Which importance score picks the best cubic operators

Example 1: the molecule BrF (SMILES FBr), in cc-pVDZ

The molecule BrF (SMILES FBr). Its nuclei are fixed at these points, in Å:
F 0 0 −1.431
Br 0 0 0.368
We keep 14 electrons in 26 localized RHF/cc-pVDZ orbitals, and freeze 30 core electrons. Filled in Hartree–Fock: 1 = s(F), 2 = px(F), 3 = py(F), 4 = σ(F–Br), 5 = s(Br), 6 = px(Br), 7 = py(Br). Empty: 8 = σ*(F–Br). Outer (empty, and beyond the valence shells): 9–17 = s, px, py, pz, dxy, dyz, dz², dxz, dx²−y² on F; 18–26 = s, px, py, pz, dxy, dyz, dz², dxz, dx²−y² on Br.

H is the Hamiltonian in these orbitals, defined by its integrals rounded to doubles, and E₀ is its lowest singlet energy, in this finite basis and not the continuum. Energies are in millihartree, measured from the Hartree–Fock energy, rounded to −2671.74641 hartree. Hartree–Fock means the solution that our iterations reach, which need not be the lowest. Bounds are proved, rounding errors included, and other numbers are only computed. The bounds are rounded outwards, and the windows between them come from the printed numbers. A solve can stop short of its optimum, usually by under 0.1 millihartree, so two solves of the same program can differ slightly.

A lower bound L comes from a semidefinite program that writes H − L as a sum of squares, plus terms that vanish at this electron number and spin. The P, Q and G conditions supply the squares O†O in which O is a sum of terms a_p a_q (P), of terms a†_p a†_q (Q), or of terms a†_p a_q and a constant (G). The T2′ condition supplies (C + u)†(C + u) + (C + v)(C + v)†, whose three-body parts cancel. Here C is a sum of cubic terms a†_p a_q a_r, and u and v are sums of single annihilators. We use the doublet part of T2′, in which C has spin ½ and is a sum of terms E_pq a_r, where E_pq = a†_p↑ a_q↑ + a†_p↓ a_q↓. The dual program minimizes the energy over one- and two-electron density matrices that give the vanishing terms a zero mean and no allowed square a negative one. No real state need have these relaxed density matrices. A square's mean is a quadratic form in its coefficients, so each condition says that this form's matrix has no negative eigenvalue. To write it, we normal-order the terms with respect to Hartree–Fock, and count distinct products of spin-orbital operators as orthonormal.

An upper bound comes from a trial state, for which we try two or more choices of orbitals and starting point, suggested by a rough solve with T2′, and keep the most promising. Apart from the bound, we compute the state's second-order perturbation correction, from a random sample of its terms if there are too many to sum.

A selected-CI trial state of about 2 million determinants in localized orbitals gives E₀ ≤ −329.4, and second-order perturbation theory would lower its energy by 0.52. P, Q and G give E₀ ≥ −420.2, so the window between the bounds is 90.8 wide.

The whole T2′ matrix has rows for 26³ = 17576 index triples pqr. It gives E₀ ≥ −332.4, a window of 3.0. We now start from no triples, and add them in batches. In each round every score below proposes the remaining triples that it ranks highest, we solve with each proposal, and we keep the one that gains most. The batches' sizes are drawn at random, first as 2% to 4% of all triples and then as 45% to 90% of those that we have, and rounded to one figure. We stop once we have 97% of the whole matrix's gain, or when the next batch, before rounding, would take us past 70% of its triples. The triples pqr and prq go together, with the larger of their scores. We work out the scores with energies in hartree, and add 10⁻⁷ d_p d_q d_r to break ties. Here d_p is how far the trial state's occupation of p lies from Hartree–Fock's, and Γ_ps,qr = Σ_στ ⟨a†_pσ a†_sτ a_rτ a_qσ⟩ is the two-electron density matrix.
- product: d_p d_q d_r.
- occupied indices: how many of p, q and r are occupied in Hartree–Fock.
- exchange: the exchange integral (pq|qp) times d_r.
- relaxed Γ: the sum of Γ_ps,qr² over s in the present relaxed density matrices, for p and s different from q and r.
- eigenvectors: the squared coefficient of the triple in the ten lowest eigenvectors of the whole T2′ matrix at the present relaxed density matrices, each weighted by the size of its eigenvalue, and averaged over pqr and prq.
- weighted eigenvectors: the triple's diagonal element in the whole T2′ matrix at the present relaxed density matrices, times its squared coefficient in the ten lowest eigenvectors, each weighted by the size of its eigenvalue, and averaged over pqr and prq.

In order of the orbitals, d = 0.017, 0.023, 0.023, 0.070, 0.027, 0.039, 0.039, 0.084, 0.008, 0.015, 0.015, 0.008, 0.003, 0.003, 0.003, 0.003, 0.003, 0.005, 0.008, 0.008, 0.003, 0.015, 0.014, 0.010, 0.014, 0.015.

Before trying a change, we find the lowest and the fifth-lowest eigenvalue of the enlarged T2′ matrix at the present relaxed density matrices, in thousandths. A negative eigenvalue is a violation, and any above −0.05 is shown as 0. For each proposal we also give its two highest triples, and its commonest patterns. A pattern such as e†ff says that p is an empty valence orbital and q and r are filled, and o is outer.

Round 1, with a batch of at most 600 triples.
score | highest triples | patterns | lowest eigenvalue | fifth
product | (8,8,8) (4,8,8) | f†ff 25%, f†fe 15%, f†fo 12% | −12.0 | −4.1
occupied indices | (4,4,4) (4,6,4) | f†ff 57%, f†fe 16%, f†fo 13% | −6.4 | −3.3
exchange | (15,15,8) (13,13,8) | o†fo 36%, o†oo 16%, f†ff 16% | −5.7 | −2.2
relaxed Γ | (4,8,8) (8,4,4) | o†ff 39%, f†oo 34%, f†eo 16% | −14.8 | −5.6
eigenvectors | (4,8,4) (4,8,5) | f†ff 29%, f†fo 16%, o†fo 15% | −17.8 | −7.4
weighted eigenvectors | (4,8,8) (8,4,4) | f†oo 33%, f†eo 16%, f†ff 15% | −22.5 | −9.6
Gains (here and below, from the unrounded bounds), largest first: weighted eigenvectors 19.6, relaxed Γ 17.7, eigenvectors 7.3, exchange 2.7, product 2.5, occupied indices 1.3.
The best proposal makes 600 triples and gives E₀ ≥ −400.7, a window of 71.3.

Round 2, with a batch of at most 400 triples.
score | highest triples | patterns | lowest eigenvalue | fifth
product | (6,8,4) (7,8,4) | f†ff 22%, f†fo 16%, f†fe 16% | −3.4 | −2.6
occupied indices | (2,4,4) (4,4,2) | f†ff 63%, f†fo 14%, f†fe 14% | −5.3 | −2.2
exchange | (15,15,8) (13,13,8) | o†fo 51%, o†oo 15%, f†fo 10% | −4.2 | −2.6
relaxed Γ | (22,6,6) (22,7,7) | o†ff 58%, f†oo 26% | −5.0 | −3.3
eigenvectors | (1,5,1) (5,5,1) | o†fo 22%, f†ff 21%, f†fo 18% | −8.0 | −4.8
weighted eigenvectors | (5,21,8) (5,5,1) | f†oo 23%, f†ff 16%, o†ff 14% | −9.8 | −5.2
Gains, largest first: relaxed Γ 16.5, weighted eigenvectors 12.7, eigenvectors 8.1, exchange 6.0, product 3.8, occupied indices 3.3.
The best proposal makes 1000 triples and gives E₀ ≥ −384.1, a window of 54.7.

Round 3, with a batch of at most 800 triples.
score | highest triples | patterns | lowest eigenvalue | fifth
product | (6,8,4) (7,8,4) | f†fo 26%, f†ff 20%, e†fo 14% | −6.6 | −4.7
occupied indices | (2,4,4) (4,4,2) | f†fo 49%, f†ff 31%, o†ff 11% | −7.4 | −4.3
exchange | (15,15,8) (13,13,8) | o†fo 32%, o†oo 28%, f†fo 18% | −5.0 | −3.4
relaxed Γ | (22,6,3) (22,7,2) | f†oo 42%, o†ff 34% | −6.8 | −4.0
eigenvectors | (6,7,5) (7,6,5) | o†fo 25%, f†fo 23%, f†ff 15% | −10.4 | −6.4
weighted eigenvectors | (7,6,5) (6,7,5) | f†fo 19%, f†oo 16%, f†ff 13% | −10.5 | −7.4
Gains, largest first: weighted eigenvectors 20.2, relaxed Γ 18.3, eigenvectors 15.9, exchange 14.7, product 11.5, occupied indices 10.8.
The best proposal makes 1800 triples and gives E₀ ≥ −364.0, a window of 34.6.

Round 4, with a batch of at most 900 triples.
score | highest triples | patterns | lowest eigenvalue | fifth
product | (2,8,4) (3,8,4) | f†fo 27%, e†fo 13%, f†ff 13% | −1.1 | −0.8
occupied indices | (4,4,3) (6,7,4) | f†fo 64%, f†ff 16%, o†ff 15% | −1.2 | −0.5
exchange | (15,15,8) (13,13,8) | o†oo 33%, o†fo 26%, f†fo 18% | −2.1 | −1.4
relaxed Γ | (18,7,3) (18,6,2) | f†oo 53%, o†ff 36% | −2.0 | −1.1
eigenvectors | (25,26,25) (23,26,23) | o†fo 44%, o†oo 20%, o†eo 14% | −3.1 | −2.1
weighted eigenvectors | (4,2,2) (4,3,3) | f†oo 27%, o†fo 19%, f†fo 14% | −3.2 | −2.3
Gains, largest first: weighted eigenvectors 10.4, relaxed Γ 9.7, eigenvectors 9.4, exchange 8.5, occupied indices 4.0, product 3.8.
The best proposal makes 2699 triples and gives E₀ ≥ −353.6, a window of 24.2.

Round 5, with a batch of at most 2000 triples.
score | highest triples | patterns | lowest eigenvalue | fifth
product | (6,7,4) (7,6,4) | f†fo 35%, o†fo 14% | −1.1 | −0.8
occupied indices | (6,7,4) (7,6,4) | f†fo 71%, o†ff 22% | −1.2 | −0.6
exchange | (15,15,8) (17,17,8) | o†fo 25%, f†fo 24%, o†oo 24% | −1.3 | −1.0
relaxed Γ | (11,4,1) (10,4,1) | f†oo 41%, o†ff 21%, o†fo 14% | −1.2 | −1.0
eigenvectors | (5,7,6) (18,18,7) | o†fo 49%, o†oo 33% | −1.9 | −1.7
weighted eigenvectors | (5,7,6) (2,1,1) | o†fo 27%, o†oo 19%, f†oo 19% | −1.9 | −1.8
Gains, largest first: exchange 11.2, relaxed Γ 11.0, weighted eigenvectors 10.6, occupied indices 8.6, eigenvectors 8.6, product 5.6.
The best proposal makes 4698 triples and gives E₀ ≥ −342.4, a window of 13.0.

Round 6, with a batch of at most 2000 triples.
score | highest triples | patterns | lowest eigenvalue | fifth
product | (26,8,8) (26,8,4) | f†fo 31%, o†fo 22% | −0.8 | −0.5
occupied indices | (7,4,2) (6,4,3) | f†fo 49%, o†ff 16%, o†fo 13% | −0.8 | −0.6
exchange | (2,14,8) (14,8,2) | o†fo 40%, o†oo 19%, f†fo 13% | −0.5 | −0.4
relaxed Γ | (10,3,1) (11,2,1) | f†oo 43%, o†fo 20%, o†ff 14% | −0.8 | −0.7
eigenvectors | (19,20,7) (20,19,6) | o†fo 51%, o†oo 34% | −1.1 | −0.9
weighted eigenvectors | (4,13,8) (15,3,2) | o†fo 32%, f†oo 21%, o†oo 20% | −1.3 | −1.0
Gains, largest first: relaxed Γ 7.1, weighted eigenvectors 6.8, occupied indices 6.1, exchange 4.6, product 3.9, eigenvectors 3.1.
The best proposal makes 6697 triples and gives E₀ ≥ −335.3, a window of 5.9.

So 38% of the triples gain 84.9 of the possible 87.8, or 97%.

Example 2: KrF⁺ at 1.51 Å (singlet), in cc-pVDZ

The definitions and methods carry over from above, with every symbol now referring to this example.

KrF⁺, with its nuclei 1.51 Å apart along z. We keep 14 electrons in 26 localized RHF/cc-pVDZ orbitals, and freeze 30 core electrons. Filled in Hartree–Fock: 1 = s(Kr), 2 = px(Kr), 3 = py(Kr), 4 = σ(Kr–F), 5 = s(F), 6 = px(F), 7 = py(F). Empty: 8 = σ*(Kr–F). Outer (empty, and beyond the valence shells): 9–17 = s, px, py, pz, dxy, dyz, dz², dxz, dx²−y² on Kr; 18–26 = s, px, py, pz, dxy, dyz, dz², dxz, dx²−y² on F.

Energies are in millihartree, measured from the Hartree–Fock energy, rounded to −2850.79105 hartree.

A selected-CI trial state of about 1 million determinants in localized orbitals gives E₀ ≤ −321.2, and second-order perturbation theory would lower its energy by 0.96. P, Q and G give E₀ ≥ −414.2, so the window between the bounds is 93.0 wide.

The whole T2′ matrix has rows for 26³ = 17576 index triples pqr. It gives E₀ ≥ −324.2, a window of 3.0. We now start from no triples, and add them in batches.
- occupied annihilators: how many of q and r are occupied in Hartree–Fock.
- integrals: the sum of (pq|sr)² over s ≠ r.
- trial Γ: the sum of Γ_ps,qr² over s in the trial state, for p and s different from q and r.
- discrepancy: the sum over s of the squared difference between the present relaxed Γ_ps,qr and the trial state's.

In order of the orbitals, d = 0.021, 0.033, 0.033, 0.043, 0.017, 0.023, 0.023, 0.053, 0.004, 0.006, 0.006, 0.003, 0.014, 0.013, 0.009, 0.013, 0.014, 0.007, 0.014, 0.014, 0.006, 0.003, 0.003, 0.003, 0.003, 0.003.

Round 1, with a batch of at most 400 triples.
score | highest triples | patterns | lowest eigenvalue | fifth
product | (8,8,8) (8,8,4) | f†ff 28%, f†fe 21%, e†ff 10% | −2.3 | −1.1
occupied annihilators | (8,4,4) (4,4,4) | f†ff 65%, o†ff 23%, e†ff 12% | −2.8 | −0.5
integrals | (24,24,8) (5,8,5) | f†fo 26%, o†fo 22%, o†oo 20% | −2.4 | −0.7
trial Γ | (4,8,8) (8,4,4) | o†ff 40%, f†oo 35%, f†eo 16% | −6.4 | −2.2
discrepancy | (3,3,2) (2,3,2) | o†ff 27%, f†ff 20%, f†oo 17% | −10.1 | −2.4
eigenvectors | (4,8,4) (1,3,1) | f†ff 39%, o†fo 14%, f†fo 14% | −10.9 | −3.3
weighted eigenvectors | (4,8,8) (8,4,4) | f†oo 36%, f†eo 18%, o†ff 16% | −14.7 | −5.7
Gains (here and below, from the unrounded bounds), largest first: weighted eigenvectors 12.8, trial Γ 4.2, discrepancy 3.3, eigenvectors 3.3, integrals 2.2, occupied annihilators 1.1, product 0.26.
The best proposal makes 400 triples and gives E₀ ≥ −401.3, a window of 80.1.

Round 2, with a batch of at most 200 triples.
score | highest triples | patterns | lowest eigenvalue | fifth
product | (4,4,4) (2,8,4) | f†fe 34%, f†ff 29% | −2.5 | −1.4
occupied annihilators | (4,4,4) (2,4,4) | f†ff 82%, e†ff 10% | −2.2 | −1.3
integrals | (24,24,8) (5,8,5) | o†fo 31%, o†oo 23%, f†fo 20% | −2.8 | −0.9
trial Γ | (13,3,2) (17,3,2) | o†ff 57%, f†oo 36% | −3.4 | −2.0
discrepancy | (5,8,5) (8,8,6) | o†ff 36%, f†fo 20%, f†ff 15% | −4.2 | −2.4
eigenvectors | (1,5,1) (5,5,1) | f†ff 42%, o†fo 14%, o†oo 12% | −5.0 | −3.0
weighted eigenvectors | (1,9,9) (1,5,1) | f†oo 46%, f†ff 16%, f†eo 16% | −7.3 | −3.6
Gains, largest first: weighted eigenvectors 10.1, trial Γ 8.3, discrepancy 5.5, integrals 4.7, eigenvectors 4.2, product 2.2, occupied annihilators 1.7.
The best proposal makes 599 triples and gives E₀ ≥ −391.2, a window of 70.0.

Round 3, with a batch of at most 500 triples.
score | highest triples | patterns | lowest eigenvalue | fifth
product | (2,8,4) (3,8,4) | f†ff 30%, f†fe 14%, f†fo 12% | −3.2 | −2.3
occupied annihilators | (2,4,4) (3,4,4) | f†ff 50%, o†ff 46% | −2.3 | −1.9
integrals | (24,24,8) (5,8,5) | f†fo 32%, o†fo 23%, o†oo 20% | −3.1 | −2.1
trial Γ | (17,3,2) (20,7,5) | o†ff 53%, f†oo 29% | −3.8 | −2.9
discrepancy | (5,8,5) (5,5,2) | o†ff 45%, f†oo 29%, f†fo 12% | −3.5 | −2.8
eigenvectors | (5,6,5) (5,7,5) | o†fo 26%, f†fo 22%, f†ff 20% | −5.7 | −4.2
weighted eigenvectors | (5,6,5) (5,7,5) | f†oo 32%, o†ff 17%, f†fo 12% | −5.9 | −4.2
Gains, largest first: trial Γ 19.4, weighted eigenvectors 14.1, integrals 10.1, discrepancy 9.8, eigenvectors 9.3, occupied annihilators 4.6, product 4.2.
The best proposal makes 1098 triples and gives E₀ ≥ −371.9, a window of 50.7.

Round 4, with a batch of at most 700 triples.
score | highest triples | patterns | lowest eigenvalue | fifth
product | (2,8,4) (3,8,4) | f†ff 26%, f†fo 25%, e†fo 12% | −4.4 | −2.7
occupied annihilators | (2,4,4) (3,4,4) | o†ff 63%, f†ff 36% | −3.3 | −2.1
integrals | (24,24,8) (5,8,5) | f†fo 30%, o†oo 26%, o†fo 25% | −3.7 | −2.1
trial Γ | (25,4,2) (8,16,1) | f†oo 44%, o†ff 24% | −2.9 | −1.9
discrepancy | (5,8,5) (6,7,6) | o†ff 38%, f†oo 34%, f†fo 11% | −3.9 | −3.6
eigenvectors | (5,6,5) (5,7,5) | f†fo 29%, o†fo 25%, f†ff 16% | −6.4 | −5.5
weighted eigenvectors | (4,3,1) (4,2,1) | f†fo 23%, f†oo 21%, f†ff 14% | −6.8 | −5.3
Gains, largest first: weighted eigenvectors 15.7, occupied annihilators 15.4, discrepancy 15.3, integrals 12.4, eigenvectors 12.3, trial Γ 12.1, product 10.0.
The best proposal makes 1798 triples and gives E₀ ≥ −356.2, a window of 35.0.

Round 5, with a batch of at most 1000 triples.
score | highest triples | patterns | lowest eigenvalue | fifth
product | (2,8,3) (3,8,2) | f†fo 31%, f†ff 15%, e†fo 10% | −2.2 | −1.0
occupied annihilators | (2,4,3) (3,4,2) | o†ff 50%, f†fo 16%, f†ff 15% | −2.4 | −1.1
integrals | (24,24,8) (25,25,8) | o†fo 32%, o†oo 27%, f†fo 23% | −2.3 | −1.5
trial Γ | (25,4,2) (8,16,1) | f†oo 47%, o†ff 25% | −1.9 | −1.2
discrepancy | (9,7,3) (13,7,6) | f†oo 45%, o†ff 35%, f†fo 16% | −1.7 | −1.1
eigenvectors | (1,3,2) (2,13,1) | o†fo 38%, o†oo 22%, f†fo 12% | −3.0 | −2.2
weighted eigenvectors | (1,3,2) (2,13,1) | f†oo 38%, f†fo 14% | −3.3 | −2.4
Gains, largest first: occupied annihilators 12.3, integrals 11.3, weighted eigenvectors 10.8, trial Γ 10.7, eigenvectors 10.0, discrepancy 9.4, product 5.9.
The best proposal makes 2798 triples and gives E₀ ≥ −343.8, a window of 22.6.

Round 6, with a batch of at most 2000 triples.
score | highest triples | patterns | lowest eigenvalue | fifth
product | (8,17,8) (17,8,8) | f†fo 36%, o†fo 25% | −1.4 | −1.1
occupied annihilators | (6,19,2) (3,19,7) | f†fo 46%, o†fo 41% | −1.6 | −1.0
integrals | (24,24,8) (25,25,8) | o†fo 34%, o†oo 28%, f†fo 17% | −2.4 | −1.7
trial Γ | (20,18,7) (19,18,6) | f†oo 45%, o†fo 23%, f†fo 17% | −1.4 | −1.1
discrepancy | (5,16,5) (5,14,5) | o†fo 28%, f†oo 27%, f†fo 21% | −2.3 | −1.8
eigenvectors | (14,14,1) (16,16,1) | o†fo 47%, o†oo 32% | −2.6 | −2.1
weighted eigenvectors | (8,12,10) (8,12,11) | o†fo 31%, o†oo 24%, f†oo 14% | −2.8 | −2.2
Gains, largest first: integrals 14.5, weighted eigenvectors 13.4, eigenvectors 12.3, discrepancy 11.5, trial Γ 8.3, occupied annihilators 7.5, product 6.6.
The best proposal makes 4797 triples and gives E₀ ≥ −329.3, a window of 8.1.

Round 7, with a batch of at most 2000 triples.
score | highest triples | patterns | lowest eigenvalue | fifth
product | (8,17,8) (17,8,8) | f†fo 34%, o†fo 29%, f†oo 10% | −0.5 | −0.4
occupied annihilators | (6,19,2) (3,19,7) | o†fo 46%, f†fo 46% | −0.6 | −0.5
integrals | (10,15,10) (11,15,11) | o†fo 35%, o†oo 31%, f†fo 11% | −0.8 | −0.5
trial Γ | (4,15,10) (4,15,11) | f†oo 47%, o†fo 25%, f†fo 14% | −0.6 | −0.4
discrepancy | (7,11,8) (6,10,8) | o†fo 36%, f†oo 33%, o†oo 14% | −0.9 | −0.7
eigenvectors | (22,22,13) (26,26,17) | o†fo 53%, o†oo 35% | −1.1 | −0.9
weighted eigenvectors | (10,8,8) (11,8,8) | o†fo 38%, o†oo 27%, f†oo 19% | −1.1 | −0.9
Gains, largest first: discrepancy 3.1, weighted eigenvectors 3.1, integrals 2.9, trial Γ 2.8, eigenvectors 2.4, occupied annihilators 2.0, product 1.9.
The best proposal makes 6796 triples and gives E₀ ≥ −326.2, a window of 5.0.

So 39% of the triples gain 88.0 of the possible 90.0, or 98%.

Example 3: MgF⁺ at 1.95 Å (singlet), in cc-pVDZ

The definitions and methods carry over from above, with every symbol now referring to this example.

MgF⁺, with its nuclei 1.95 Å apart along z. We keep 8 electrons in 26 localized RHF/cc-pVDZ orbitals, and freeze 12 core electrons. Filled in Hartree–Fock: 1 = σ(Mg–F), 2 = sp(F), 3 = px(F), 4 = py(F). Empty: 5 = sp(Mg), 6 = px(Mg), 7 = py(Mg), 8 = σ*(Mg–F). Outer (empty, and beyond the valence shells): 9–17 = s, px, py, pz, dxy, dyz, dz², dxz, dx²−y² on Mg; 18–26 = s, px, py, pz, dxy, dyz, dz², dxz, dx²−y² on F.

Energies are in millihartree, measured from the Hartree–Fock energy, rounded to −298.79565 hartree.

A selected-CI trial state of about 1 million determinants in natural orbitals gives E₀ ≤ −219.5, and second-order perturbation theory would lower its energy by less than 0.01. P, Q and G give E₀ ≥ −252.5, so the window between the bounds is 33.0 wide.

The whole T2′ matrix has rows for 26³ = 17576 index triples pqr. It gives E₀ ≥ −220.3, a window of 0.8. We now start from no triples, and add them in batches.
- median change: the median of d_p, d_q and d_r.
- amplitudes: the sum over s of the squared first-order amplitude (pq|sr)/(|f_p − f_q| + |f_s − f_r|), with f the diagonal of the spin-averaged Fock matrix, when q and r are occupied and p and s empty or the reverse.
- relaxed Γ: the sum of Γ_ps,qr² over s in the present relaxed density matrices, for p and s different from q and r.
- trial Γ: the sum of Γ_ps,qr² over s in the trial state, for p and s different from q and r.
- discrepancy: the sum over s of the squared difference between the present relaxed Γ_ps,qr and the trial state's.
- random: a random number.

In order of the orbitals, d = 0.039, 0.027, 0.033, 0.033, 0.007, 0.009, 0.009, 0.025, 0.003, 0.000, 0.000, 0.003, 0.000, 0.004, 0.002, 0.004, 0.000, 0.006, 0.015, 0.015, 0.012, 0.003, 0.003, 0.003, 0.003, 0.003.

Round 1, with a batch of at most 500 triples.
score | highest triples | patterns | lowest eigenvalue | fifth
median change | (1,1,1) (1,4,1) | f†fo 46%, o†ff 22%, f†fe 14% | −0.6 | 0
amplitudes | (8,1,1) (20,4,4) | f†oo 34%, o†ff 31%, f†eo 22% | −3.0 | −0.9
relaxed Γ | (8,1,1) (8,3,1) | o†ff 30%, f†oo 26%, f†eo 22% | −2.4 | −0.8
trial Γ | (8,1,1) (20,4,3) | o†ff 29%, f†oo 27%, f†eo 23% | −1.4 | −0.4
discrepancy | (4,4,1) (3,3,1) | o†ff 24%, f†eo 14%, f†oo 13% | −4.7 | −0.5
random | (25,25,5) (10,14,3) | o†oo 33%, o†fo 17%, o†eo 14% | 0 | 0
Gains (here and below, from the unrounded bounds), largest first: amplitudes 6.6, discrepancy 5.1, relaxed Γ 5.0, trial Γ 2.6, median change 0.28, random 0.00.
The best proposal makes 500 triples and gives E₀ ≥ −245.9, a window of 26.4.

Round 2, with a batch of at most 300 triples.
score | highest triples | patterns | lowest eigenvalue | fifth
median change | (1,1,1) (1,4,1) | f†fo 53%, f†ff 18%, f†fe 14% | −1.9 | −0.5
amplitudes | (3,15,6) (1,15,7) | f†oo 51%, f†eo 29%, o†ff 17% | −1.7 | −0.4
relaxed Γ | (2,8,7) (2,8,6) | f†eo 22%, f†oo 20%, o†ff 14% | −1.7 | −0.7
trial Γ | (2,8,7) (2,8,6) | f†eo 25%, f†oo 23%, f†fo 12% | −1.1 | −0.3
discrepancy | (4,4,1) (3,3,1) | f†fe 23%, f†ff 13%, f†oo 12% | −2.7 | −0.8
random | (2,16,15) (14,6,2) | o†oo 32%, o†eo 17%, o†fo 12% | −0.2 | −0.1
Gains, largest first: discrepancy 7.9, relaxed Γ 6.3, amplitudes 5.8, median change 4.1, trial Γ 1.9, random 0.53.
The best proposal makes 800 triples and gives E₀ ≥ −237.9, a window of 18.4.

Round 3, with a batch of at most 500 triples.
score | highest triples | patterns | lowest eigenvalue | fifth
median change | (4,1,1) (3,1,1) | f†fo 69%, o†ff 12%, f†fe 12% | −1.1 | −0.5
amplitudes | (3,15,6) (1,15,7) | f†oo 52%, f†eo 32%, o†ff 12% | −1.8 | −0.2
relaxed Γ | (15,2,1) (1,7,5) | f†oo 36%, f†eo 24% | −1.9 | −0.5
trial Γ | (1,6,5) (1,7,5) | f†oo 34%, f†eo 25% | −1.9 | −0.4
discrepancy | (23,3,3) (25,4,4) | f†oo 38%, f†fo 26%, o†ff 16% | −1.7 | −0.5
random | (24,26,22) (15,23,8) | o†oo 43%, o†eo 15%, o†fo 12% | −0.5 | −0.1
Gains, largest first: relaxed Γ 4.8, discrepancy 4.8, median change 4.7, amplitudes 4.5, trial Γ 4.3, random 0.86.
The best proposal makes 1299 triples and gives E₀ ≥ −233.1, a window of 13.6.

Round 4, with a batch of at most 800 triples.
score | highest triples | patterns | lowest eigenvalue | fifth
median change | (4,1,1) (3,1,1) | f†fo 62% | −1.6 | −0.7
amplitudes | (1,18,7) (1,18,6) | f†oo 68%, f†eo 23% | −0.6 | −0.2
relaxed Γ | (13,3,1) (13,4,1) | f†oo 35%, o†fo 13%, f†eo 13% | −1.7 | −0.5
trial Γ | (4,26,14) (3,26,16) | f†oo 31%, o†fo 16%, f†eo 14% | −1.2 | −0.5
discrepancy | (3,22,15) (4,22,15) | f†oo 27%, f†fo 17%, o†fe 13% | −2.1 | −0.6
random | (24,20,17) (8,20,15) | o†oo 32%, o†fo 20%, o†eo 16% | −0.5 | −0.1
Gains, largest first: discrepancy 5.0, median change 4.8, relaxed Γ 3.3, trial Γ 3.2, amplitudes 1.1, random 1.0.
The best proposal makes 2098 triples and gives E₀ ≥ −228.1, a window of 8.6.

Round 5, with a batch of at most 2000 triples.
score | highest triples | patterns | lowest eigenvalue | fifth
median change | (1,22,1) (1,26,1) | o†fo 25%, f†fo 18%, o†oo 10% | −1.1 | −0.9
amplitudes | (1,18,7) (1,18,6) | f†oo 21%, o†fo 18%, f†fo 13% | −1.2 | −0.8
relaxed Γ | (2,26,16) (2,26,14) | o†fo 24%, f†oo 14% | −1.3 | −0.8
trial Γ | (2,26,14) (2,26,16) | o†fo 21%, f†oo 14%, e†oo 11% | −1.1 | −0.7
discrepancy | (3,22,13) (13,3,3) | o†fo 31%, o†oo 13%, o†fe 12% | −1.5 | −0.9
random | (19,25,24) (16,18,13) | o†oo 37%, o†eo 17%, o†fo 17% | −0.5 | −0.3
Gains, largest first: discrepancy 6.1, median change 5.5, amplitudes 5.1, relaxed Γ 5.0, trial Γ 4.5, random 2.3.
The best proposal makes 4097 triples and gives E₀ ≥ −222.0, a window of 2.5.

Round 6, with a batch of at most 3000 triples.
score | highest triples | patterns | lowest eigenvalue | fifth
median change | (1,22,1) (1,26,1) | o†eo 18%, o†fo 13%, o†oo 13% | −0.4 | −0.2
amplitudes | (1,18,14) (1,18,16) | o†fo 18%, o†eo 18%, f†oo 11% | −0.5 | −0.3
relaxed Γ | (2,24,6) (1,25,21) | o†eo 20%, o†fo 18%, o†oo 16% | −0.4 | −0.2
trial Γ | (1,25,21) (1,23,21) | o†eo 21%, o†oo 17%, o†fo 17% | −0.4 | −0.2
discrepancy | (2,4,3) (26,25,19) | o†fo 26%, o†oo 19%, o†eo 11% | −0.5 | −0.3
random | (24,22,18) (12,22,11) | o†oo 41%, o†eo 18%, o†fo 14% | −0.2 | −0.1
Gains, largest first: discrepancy 1.4, relaxed Γ 1.3, amplitudes 1.2, median change 1.1, trial Γ 1.0, random 0.64.
The best proposal makes 7097 triples and gives E₀ ≥ −220.6, a window of 1.1.

So 40% of the triples gain 31.9 of the possible 32.2, or 99%.